Casimir inequalities for the spin-(1, 5/2) Heisenberg dimerized J₁–J₂ chain

Each cell n ∈ ℤ has spins aₙ and bₙ of lengths 1 and 5/2 (ħ = 1), and

H = Σₙ [2 aₙ·bₙ + 3 bₙ·aₙ₊₁ + 4 (aₙ·aₙ₊₁ + bₙ·bₙ₊₁)].

Bound the ground-state energy per cell, e, in exact rationals by adding angular momenta.

Bounds and percentage ranges are rounded outwards (lower ends down, upper ends up), but a fraction's decimal after ≈ is rounded to the nearest. The gap and percentages come from the printed bounds.

Averaged over n, let x = ⟨aₙ·bₙ⟩, y = ⟨bₙ·aₙ₊₁⟩, z = ⟨aₙ·aₙ₊₁⟩ and u = ⟨bₙ·bₙ₊₁⟩, so that e = 2x + 3y + 4z + 4u. A block here is two groups of spins, with one coupling inside each and one between them. The pairs in a group of total length A add up to [A(A + 1) − Σs(s + 1)]/2, and groups of lengths A ≥ B have a scalar product in [−B(A + 1), AB]. A block's lowest level is a linear inequality on the means, and a linear program combines these.

Single bonds give x ≥ −7/2, y ≥ −7/2, z ≥ −2 and u ≥ −35/4, so e ≥ −7 − 21/2 − 8 − 35 = −121/2 = −60.5.

Blocks of three spins:
- With a₁ + b₁ of length 3/2, 5/2 or 7/2, 7 a₂·(a₁ + b₁) + 2 a₁·b₁ is at least −35/2 − 7 = −49/2, −49/2 − 2 = −53/2 or −63/2 + 5 = −53/2, so 2x + 7y + 7z ≥ −53/2 (the last optimum had −91/2).
- With b₁ + a₂ of length 3/2, 5/2 or 7/2, 5 b₂·(b₁ + a₂) + 7 b₁·a₂ is at least −105/4 − 49/2 = −203/4, −175/4 − 7 = −203/4 or −225/4 + 35/2 = −155/4, so 5x + 7y + 5u ≥ −203/4 (was −343/4).
- a₂·(a₁ + a₃) ≥ −1×(2 + 1), so z ≥ −3/2 (was −2).
- b₂·(b₁ + b₃) ≥ −5/2×(5 + 1), so u ≥ −15/2 (was −35/4).
Then e = (1/21)(2x + 7y + 7z) + (8/21)(5x + 7y + 5u) + (11/3)z + (44/21)u ≥ −53/42 − 58/3 − 11/2 − 110/7 = −878/21 ≈ −41.8095. An optimal point is x = 11/12, y = −107/42, z = −3/2, u = −15/2.

Blocks of up to four spins:
- With a₁ + a₂ of length 0, 1 or 2, 2 b₁·(a₁ + a₂) + 7 a₁·a₂ is at least 0 − 14 = −14, −7 − 7 = −14 or −14 + 7 = −7, so 2x + 2y + 7z ≥ −14.
- With a₂ + b₂ of length 3/2, 5/2 or 7/2, 7 (b₁ + a₃)·(a₂ + b₂) + 9 a₂·b₂ is at least −189/4 − 63/2 = −315/4, −315/4 − 9 = −351/4 or −441/4 + 45/2 = −351/4, so 9x + 14y + 7z + 7u ≥ −351/4 (was −1085/12).
Then e = (1/10)(2x + 2y + 7z) + (1/5)(9x + 14y + 7z + 7u) + (19/10)z + (13/5)u ≥ −7/5 − 351/20 − 57/20 − 39/2 = −413/10 = −41.3. An optimal point is x = 1/20, y = −9/5, z = −3/2, u = −15/2. Such blocks of five or six gain nothing in x, y, z and u alone.

Bring in the uncoupled p = ⟨bₙ·aₙ₊₂⟩ and q = ⟨bₙ·bₙ₊₂⟩, which must cancel in the end:
- With b₁ + b₂ + a₃ of length 0, 1, 2, 3, 4, 5 or 6, 2 a₂·(b₁ + b₂ + a₃) + b₁·b₂ + b₁·a₃ + b₂·a₃ is at least −39/4, −51/4, −51/4, −47/4, −39/4, −27/4 or −11/4, so 2x + 3y + 2z + u + p ≥ −51/4.
- With b₁ + a₃ + b₃ of length 0, 1, 2, 3, 4, 5 or 6, 12 b₂·(b₁ + a₃ + b₃) + 5 (b₁·a₃ + b₁·b₃ + a₃·b₃) is at least −195/4, −343/4, −471/4, −555/4, −595/4, −615/4 or −615/4, so 5x + 12y + 24u + 5p + 5q ≥ −615/4.
- With a₃ + b₃ of length 3/2, 5/2 or 7/2, −7 b₁·(a₃ + b₃) + 5 a₃·b₃ is at least −105/4 − 35/2 = −175/4, −175/4 − 5 = −195/4 or −245/4 + 25/2 = −195/4, so 5x − 7p − 7q ≥ −195/4.
- a₂·(a₁ + b₁ + a₃) ≥ −1×(9/2 + 1), so y + 2z ≥ −11/2.
- b₁·a₃ ≤ 1×5/2, so p ≤ 5/2.
Then e = (8/23)(2x + 3y + 2z + u + p) + (7/46)(5x + 12y + 24u + 5p + 5q) + (5/46)(5x − 7p − 7q) + (3/23)(y + 2z) + (70/23)z − (8/23)p ≥ −102/23 − 4305/184 − 975/184 − 33/46 − 105/23 − 20/23 = −1807/46 ≈ −39.2826. An optimal point is x = 26/23, y = −5/2, z = −3/2, u = −645/92, p = 5/2, q = 485/92.

Bring in the uncoupled r = ⟨aₙ·bₙ₊₁⟩, which must cancel in the end:
- With b₁ + a₂ + a₃ + b₃ of length 0, 1, 2, 3, 4, 5, 6 or 7, 12 b₂·(b₁ + a₂ + a₃ + b₃) + 5 (b₁·a₂ + b₁·a₃ + b₁·b₃ + a₂·a₃ + a₂·b₃ + a₃·b₃) is at least −215/4, −363/4, −491/4, −575/4, −615/4, −635/4, −635/4 or −615/4, so 17x + 17y + 5z + 24u + 5p + 5q + 5r ≥ −635/4.
- With b₁ + a₂ of length 3/2, 5/2 or 7/2, −b₃·(b₁ + a₂) + b₁·a₂ is at least −15/4 − 7/2 = −29/4, −25/4 − 1 = −29/4 or −35/4 + 5/2 = −25/4, so y − q − r ≥ −29/4.
Then e = (4/59)(17x + 17y + 5z + 24u + 5p + 5q + 5r) + (35/354)(5x + 12y + 24u + 5p + 5q) + (25/354)(5x − 7p − 7q) + (19/59)(y + 2z) + (20/59)(y − q − r) + (178/59)z − (20/59)p ≥ −635/59 − 7175/472 − 1625/472 − 209/118 − 145/59 − 267/59 − 50/59 = −4603/118 ≈ −39.0085. An optimal point is x = 95/59, y = −5/2, z = −3/2, u = −1695/236, p = 5/2, q = 1325/236, r = −51/59.

All two-group blocks of up to six among seven consecutive spins (ordered a₁, b₁, a₂, …), with 12 unknowns, give e ≥ −2405/62 ≈ −38.7903 from 8 inequalities, a separate certificate that is not printed. The uncoupled p, q and r were picked with hindsight, by trying subsets of the means in this program's certificate.

From above, take products of blocks in which two groups at full length are coupled to their least total spin. The projection theorem gives the moments, and a bond between blocks has their product. Periods of 1, 2, 3 and 4 cells were searched.
- Single spins, repeated every two cells: point a₁, b₁ up and a₂, b₂ down. Then x = 5/2, y = −5/2, z = −1 and u = −25/4, so e ≤ −63/2 = −31.5.
- Pairs: nothing lower was found.
- Up to four spins, repeated every four cells: couple a₁ + b₁ + a₃ (spin 9/2) with a₂ to total spin 7/2, pointing up, so that, for example, ⟨b₁·a₂⟩ = −55/18, ⟨a₁·a₂⟩ = −11/9, ⟨bᶻ₁⟩ = 385/162, ⟨aᶻ₁⟩ = 77/81 and ⟨aᶻ₂⟩ = −7/9; couple b₂ + a₄ + b₄ (spin 6) with b₃ to total spin 7/2, pointing down, so that, for example, ⟨b₃·a₄⟩ = −35/12, ⟨b₂·b₃⟩ = −175/24, ⟨aᶻ₄⟩ = −49/54, ⟨bᶻ₂⟩ = −245/108 and ⟨bᶻ₃⟩ = 35/18. Then x = (2×5/2 + 1715/972 + 2695/1458)/4 = 25115/11664, y = (−55/18 − 2×18865/8748 − 35/12)/4 = −89975/34992, z = (−2×11/9 − 2×3773/4374)/4 = −9119/8748 and u = (−2×94325/17496 − 2×175/24)/4 = −55475/8748, so e ≤ −1152739/34992 ≈ −32.9429.

Numerically, locally translation-invariant density matrices on 6 spins certify e ≥ −38.013 (2 s for the best cluster tried), and a matrix-product state of bond dimension 32 certifies e ≤ −36.734 (1 s). The gap between the rational bounds −2405/62 (from all two-group blocks) and −1152739/34992 is 5.85, about 16% of |e| ≈ 36.734. By the numerical bounds, the rational lower bound's own error is 13 to 36% of that gap.

The matrix-product state has x = 2.0807, y = −2.5644, z = −1.2703, u = −7.0305, p = 2.2703, q = 5.4414 and r = −1.7552 (uncertified). Its excess over −4603/118, which includes its own error, is the sum of each inequality's slack times its multiplier:

inequality | slack | multiplier | product
17x + 17y + 5z + 24u + 5p + 5q + 5r ≥ −635/4 | 5.2261 | 4/59 | 0.3543
5x + 12y + 24u + 5p + 5q ≥ −615/4 | 3.2072 | 35/354 | 0.3171
5x − 7p − 7q ≥ −195/4 | 5.1716 | 25/354 | 0.3652
y + 2z ≥ −11/2 | 0.3950 | 19/59 | 0.1272
y − q − r ≥ −29/4 | 0.9994 | 20/59 | 0.3388
z ≥ −3/2 | 0.2297 | 178/59 | 0.6930
p ≤ 5/2 | 0.2297 | 20/59 | 0.0779

These products, from the rounded means, add up to 2.2735.